Which solvable potential comes closest to a sum of two powers in two dimensions?

In the continuum in two dimensions, H = −∇² + V(r) (ħ = 1, mass ½), with V(r) = r − 0.2/r. With n radial nodes, bound the levels (n = 0, m = 0), (n = 0, |m| = 1), (n = 1, m = 0) and (n = 0, |m| = 2) by pointwise comparison with solvable potentials. Errors, in brackets, are relative to the kinetic energy.

Bounds are rounded outwards (lower ones down, upper ones up); bounds on U − W may have an extra margin. Errors and the gap come from the printed numbers.

Let U be V plus the centrifugal term. If U − W ≥ c everywhere, min–max puts each level above c plus W's level, and U − W ≤ c puts it below. Each c is proved in interval arithmetic, for rounded parameters. Only some of the forms tried are listed. On each side the last is the best, leaving aside any that barely improves on a simpler one. Errors are measured from the middle of the node count's interval.

For n = 0, m = 0, U = r − 0.2/r − 0.25/r², and a validated node count gives 1.4409 < E < 1.4410, with a kinetic energy near 0.690.
- The Coulomb form, W = s(s − 1)/r² − b/r, has the level −b²/(2n + 2s)². With s = 0.5 and b = 0.708: W = −0.25/r² − 0.708/r and U − W ≥ 1.4254, tightest at r ≈ 0.71. Adding −(0.708/1)² ≈ −0.5013 gives E ≥ 0.924 (75%).
- From below, the search found no gain from moving s away from 0.5 in the Coulomb form.
- The oscillator form, W = s(s − 1)/r² + b²r², has the level b(4n + 2s + 1). With s = 0.5 and b = 0.68: W = −0.25/r² + 0.4624r² and U − W ≤ 0.3679, tightest at r ≈ 1.2. Adding 0.68·2 ≈ 1.3600 gives E ≤ 1.728 (42%).
- From above, the search found no gain from moving s away from 0.5 in the oscillator form.
The gap is 117%. This is how far the two best curves lie from U:
r | 0.15 | 0.45 | 0.97 | 1.7 | 2.6
probability inside r | 2% | 15% | 50% | 85% | 98%
Coulomb, below | 2.11 | 0.15 | 0.07 | 0.57 | 1.37
oscillator, above | 1.56 | 0.46 | 0.04 | 0.12 | 0.97

For n = 0, |m| = 1, U = r − 0.2/r + 0.75/r², and a validated node count gives 2.7452 < E < 2.7453, with a kinetic energy near 1.00.
- Coulomb, with s = 1.5 and b = 2.81: W = 0.75/r² − 2.81/r and U − W ≥ 3.231, tightest at r ≈ 1.6. Adding −(2.81/3)² ≈ −0.877 gives E ≥ 2.35 (40%).
- The Pöschl–Teller form, W = α²s(s − 1)/sinh²(αr) − α²b(b + 1) sech²(αr), has the level −α²(b − s − 2n)² if b > s + 2n. With α = 0.31, s = 1.38 and b = 6.21: W = 0.05039484/sinh²(0.31r) − 4.30279101 sech²(0.31r) and U − W ≥ 4.956, tightest at r ≈ 0.96 and 2.5. Adding −(0.31·4.83)² ≈ −2.2419 gives E ≥ 2.714 (3.1%).
- Oscillator, with s = 1.5 and b = 0.515: W = 0.75/r² + 0.265225r² and U − W ≤ 0.84, tightest at r ≈ 2.0. Adding 0.515·4 ≈ 2.060 gives E ≤ 2.90 (15%).
- The trigonometric Rosen–Morse form, W = s(s − 1)α²/sin²(αr) − bα cot(αr), has the level −b²/(2n + 2s)² + α²(n + s)² inside a wall at π/α. With α = 0.59, s = 1.91 and b = 2.83: W = 0.60503261/sin²(0.59r) − 1.6697 cot(0.59r) and U − W ≤ 2.0901, tightest at r ≈ 0.96 and 2.5. Adding 1.1269² − (2.83/3.82)² ≈ 0.7211 gives E ≤ 2.812 (6.7%).

For n = 1, m = 0, U = r − 0.2/r − 0.25/r², and a validated node count gives 3.503 < E < 3.504, with a kinetic energy near 1.28.
- Coulomb, with s = 0.5 and b = 2.79: W = −0.25/r² − 2.79/r and U − W ≥ 3.218, tightest at r ≈ 1.6. Adding −(2.79/3)² ≈ −0.865 gives E ≥ 2.35 (90%).
- Trigonometric Rosen–Morse, with α = 0.61, s = 1.14 and b = 2.11: W = 0.05938716/sin²(0.61r) − 1.2871 cot(0.61r) and U − W ≤ 2.536, tightest at r ≈ 0.47 and 3.3. Adding 1.3054² − (2.11/4.28)² ≈ 1.461 gives E ≤ 4.00 (39%).
- Oscillator, with s = 0.5 and b = 0.445: W = −0.25/r² + 0.198025r² and U − W ≤ 1.185, tightest at r ≈ 2.6. Adding 0.445·6 ≈ 2.670 gives E ≤ 3.86 (28%).

For n = 0, |m| = 2, U = r − 0.2/r + 3.75/r², and a validated node count gives 3.7291 < E < 3.7292, with a kinetic energy near 1.30.
- Coulomb, with s = 2.5 and b = 5.49: W = 3.75/r² − 5.49/r and U − W ≥ 4.599, tightest at r ≈ 2.3. Adding −(5.49/5)² ≈ −1.206 gives E ≥ 3.39 (26%).
- Pöschl–Teller, with α = 0.22, s = 2.34 and b = 10.5: W = 0.15176304/sinh²(0.22r) − 5.8443 sech²(0.22r) and U − W ≥ 6.9347, tightest at r ≈ 3.3. Adding −(0.22·8.16)² ≈ −3.22274 gives E ≥ 3.711 (1.4%).
- Oscillator, with s = 2.5 and b = 0.446: W = 3.75/r² + 0.198916r² and U − W ≤ 1.179, tightest at r ≈ 2.6. Adding 0.446·6 ≈ 2.676 gives E ≤ 3.86 (10%).
- Trigonometric Rosen–Morse, with α = 0.41, s = 3.21 and b = 5.88: W = 1.19251821/sin²(0.41r) − 2.4108 cot(0.41r) and U − W ≤ 2.8667, tightest at r ≈ 1.6 and 3.3. Adding 1.3161² − (5.88/6.42)² ≈ 0.8933 gives E ≤ 3.760 (2.4%).

By these comparisons, the step from (n = 0, |m| = 1) up to (n = 1, m = 0) is between −0.5 and 1.2, which leaves their order open.